Two bosons in a harmonic trap with a barrier, in one dimension

Two bosons (ħ = m = 1) move in the continuum on the whole line, in the potential v(x) = 0.5x² + 2 exp(−(x − 1)²/0.25). They have the softened dipolar repulsion w(r) = 1/(r² + 1)^(3/2). E is the lowest level, and E′ the second level.

Bounds, including those on v, orbital energies and Onsager's cost, are rounded outwards (lower ones down, upper ones up). Tabulated gaps and the percentage recovered come from the printed numbers.

Cutting the line at ±5 with Neumann conditions can only lower E, and v ≥ 12.500 outside. With one or two particles out there, their repulsion dropped and the rest bounded as below, the energy is at least 0.735 + 12.500 = 13.235 or 2 × 12.500 = 25.000. So a lower bound for |x| < 5 holds on the whole line, up to 13.235.

Inside the cuts, orbitals 1 to 4 have energies of at least 0.735, 2.033, 2.831, 3.698. Dropping w gives E ≥ 2 × 0.735 = 1.470.

Onsager: w is positive definite, so the two particles with countercharges 0.8 and 0.8 at −0.75 and 0 have energy ≥ 0, self-terms included. In place of their repulsion, v gains 0.8w(|x + 0.75|) + 0.8w(|x|), at a cost of ½(2 + 0.8² + 0.8²)w(0) + 0.64w(0.75) ≤ 1.968. The new levels inside the cuts give E ≥ 2 × 1.775 − 1.968 = 1.582, recovering 19% of w's effect (about 0.587).

A preliminary trial state gives E ≤ 2.06. Bazley's inequality w ≥ P[P(w + c)⁻¹P]⁻¹P − c holds for any projection P and shift c > 0. If P keeps the orbital products with energy under the cutoff 2.06 + c, all others stay at or above 2.06, and a finite matrix gives the bound. For the orbitals (1,1) alone, ⟨w⟩ ≈ 0.615 would become 1/0.4827 − 1.5 ≈ 0.572 at c = 1.5. The cutoff 3.56 keeps (1,1) and (1,2), where 1/(w + 1.5) ≈ [[0.483, 0.003], [0.003, 0.498]]. From unrounded entries and orbital energies, H becomes [[2.044, −0.014], [−0.014, 3.279]], which gives 2.043. The best trial state's main configurations in the first eight orbitals have these uncertified weights.
orbitals | energy | in that matrix's lowest state | in the best trial state
(1,1) | 2 × 0.735 = 1.470 | 0.9999 | 0.9875
(1,3) | 0.735 + 2.831 = 3.566 | left out | 0.0057
(2,2) | 2 × 2.033 = 4.066 | left out | 0.0044
(1,4) | 0.735 + 3.698 = 4.433 | left out | 0.0011
(2,4) | 2.033 + 3.698 = 5.731 | left out | 0.0003
all others | – | 0.0001 | 0.0010

Rayleigh–Ritz with walls at ±5 gives upper bounds, and gaps are relative to w's effect, 0.587.
c | cutoff | Neumann states | lower | upper | gap | time
1.5 | 3.56 | 2 | 2.043 | 2.087 | 7.5% | 20 ms
3 | 5.06 | 6 | 2.0539 | 2.0617 | 1.3% | 20 ms
7 | 9.06 | 20 | 2.05651 | 2.05742 | 0.16% | 20 ms
15 | 17.06 | 75 | 2.056728 | 2.056782 | 0.0092% | 30 ms
30 | 32.06 | 204 | 2.0567372 | 2.0567398 | 0.00044% | 60 ms
At the fixed cutoff 17.06, c = 0.75 gives 2.056089, c = 7.5 gives 2.056679, c = 15 gives 2.056728 and c = 16.5 gives only the omitted states' 17.06 − 16.5 = 0.56. Altogether 2.0567372 ≤ E ≤ 2.0567398. Even without w, the enclosures of the orbital energies would leave a gap of 1.2×10⁻⁶.

The same method encloses the other states.
state | bound without w (inside the cuts) | main orbitals and weight | lower | upper | minus E
second level | 2.768 | (1,2), 94% | 3.2711281 | 3.2711305 | [1.2143883, 1.2143933]
third level | 3.566 | (1,3), 92% | 3.8158332 | 3.8158367 | [1.7590934, 1.7590995]

Other repulsions give:
w | E | E′ − E
0.1/(r² + 1)^(3/2) | [1.53288, 1.53289] | [1.29219, 1.29221]
0.25/(r² + 1)^(3/2) | [1.62363, 1.62365] | [1.28262, 1.28265]
0.5/(r² + 1)^(3/2) | [1.77197, 1.77198] | [1.26406, 1.26409]
1.5/(r² + 1)^(3/2) | [2.32382, 2.32383] | [1.14333, 1.14336]